Freezing one spin at a time: a lower bound for heptalene in the Hubbard model

The molecule is C₁₂H₁₀, with the SMILES C1=CC=C2C=CC=CC=C2C=C1. Its 12 carbons, numbered in that order, have one π orbital each, and the 13 bonds are 1–2–…–12, 1–12 and 4–10. The Hamiltonian is H = −t Σ hᵢⱼ + U Σ nᵢ↑nᵢ↓, where hᵢⱼ = Σσ (c†ᵢσ cⱼσ + h.c.) hops along a bond. Here t = 1 and U = 1, so energies are in units of t.

We bound E₀, the lowest energy of this finite lattice model with 12 π electrons, from below using only 12×12 matrices.

Bounds are rounded outwards (lower ones down, upper ones up), unless marked “about”. Gaps and percentages come from the printed numbers.

The Hückel levels are −2.278, −1.732, −1.481, −1.317, −1, 0, 0.311, 0.705, 1, 1.732, 1.891 and 2.170, so 12 free electrons close a shell below a gap of 0.311. Minimizing the one-body part and the interaction separately gives about −15.62. From above, the best determinant found gives −12.582 and a Lanczos vector of spin 0 over 853,776 determinants gives E₀ ≤ −12.776, a correlation energy of 0.194.

Every multiplet has a state with six electrons of each spin. Write H = H↑ + H↓, where H↑ has the up spins' one-body terms and half of the interaction. The down electrons don't move in H↑ (a Falicov–Kimball model), so its minimum is found by freezing them on six atoms, raising those by 0.5, and filling the lowest six levels. H↓ has the same minimum. There are 924 patterns, in 246 symmetry classes, and all were bounded in interval arithmetic in 0.02 s. These are the lowest eight and the highest two. A bond is cut if just one of its ends holds a frozen electron.

frozen on | equivalent patterns | bonds cut | moving electrons there | energy ≥
{2, 4, 6, 8, 10, 12} | 1 | 12 | 2.19 | −6.6035
{2, 4, 6, 8, 10, 11} | 4 | 10 | 2.34 | −6.5386
{2, 4, 6, 8, 9, 12} | 4 | 11 | 2.33 | −6.5374
{1, 2, 4, 6, 8, 10} | 4 | 10 | 2.35 | −6.5349
{1, 2, 4, 6, 8, 12} | 4 | 9 | 2.38 | −6.5279
{2, 3, 4, 6, 8, 12} | 4 | 9 | 2.39 | −6.5248
{2, 3, 4, 6, 8, 10} | 4 | 8 | 2.40 | −6.5234
{2, 4, 6, 8, 9, 10} | 4 | 8 | 2.41 | −6.5189
{1, 2, 3, 5, 7, 9} | 4 | 8 | 2.62 | −6.2982
{1, 2, 3, 5, 9, 11} | 4 | 8 | 2.83 | −6.2804

With {2, 4, 6, 8, 10, 12} frozen, the filled levels are −2, −1.500, −1.281, −1.042, −0.781 and 0, and the next is 0.781. No pattern cuts more than its 12 bonds. Before rounding, the filled levels add up to the table's first energy, so E₀ ≥ 2×(−6.6035) = −13.2070. That closes 85% of the distance from −15.62 to the upper bound and leaves 222% of the correlation energy.

Nothing yet makes the frozen and the moving electrons share one density, as the two spins do at Sᶻ = 0 in any multiplet. Adding Σ wᵢ(nᵢ↑ − nᵢ↓) to H↑ and subtracting it from H↓ leaves H unchanged, and keeps the halves mirror images. A moving electron now pays wᵢ and a frozen one −wᵢ. The table gives mean densities per spin and atom for the pattern above, each rounded on its own, and tuned values of w, with w₁ = 0.

equivalent atoms | frozen | moving | trial state | w
1, 7 | 0 | 0.63 | 0.54 | 0
2, 6, 8, 12 | 1 | 0.36 | 0.46 | 0.01
3, 5, 9, 11 | 0 | 0.64 | 0.55 | 0.05
4, 10 | 1 | 0.38 | 0.45 | −0.01

lowest patterns now | bonds cut | filled levels' sum ≥ | Σw over the pattern | energy ≥
{1, 3, 5, 7, 9, 11} | 12 | −6.3056 | 0.2 | −6.5056
{2, 4, 6, 8, 9, 12} | 11 | −6.4116 | 0.08 | −6.4916
{2, 5, 6, 8, 9, 12} | 8 | −6.3506 | 0.14 | −6.4906
{2, 4, 6, 8, 10, 12} | 12 | −6.4705 | 0.02 | −6.4905
{2, 4, 6, 8, 9, 11} | 11 | −6.3613 | 0.12 | −6.4813
{2, 3, 4, 6, 8, 12} | 9 | −6.3991 | 0.08 | −6.4791

So E₀ ≥ 2×(−6.5056) = −13.0112, and the gap shrinks by 45%, to 121% of the correlation energy. For other U and electron numbers N the same steps give:

U | N | a lowest pattern at w = 0 | bonds cut | E₀ ≥ | with tuned w | E₀ ≤ (determinant)
−4 | 12 | {1, 3, 5, 7, 9, 11} | 12 | −32.351 | −32.304 | −29.746
0.5 | 12 | {2, 4, 6, 8, 10, 12} | 12 | −14.358 | −14.182 | −14.098
2 | 12 | {2, 4, 6, 8, 10, 12} | 12 | −11.226 | −11.094 | −9.648
4 | 12 | {2, 4, 6, 8, 10, 12} | 12 | −8.351 | −8.317 | −5.730
8 | 12 | {2, 4, 6, 8, 10, 12} | 12 | −5.252 | −5.252 | −2.968
16 | 12 | {2, 4, 6, 8, 10, 12} | 12 | −2.886 | −2.886 | −1.496
1 | 10 | {1, 3, 5, 7, 9} | 10 | −13.838 | −13.752 | −13.530
1 | 14 | {1, 2, 4, 6, 7, 9, 11} | 11 | −11.216 | −11.200 | −10.909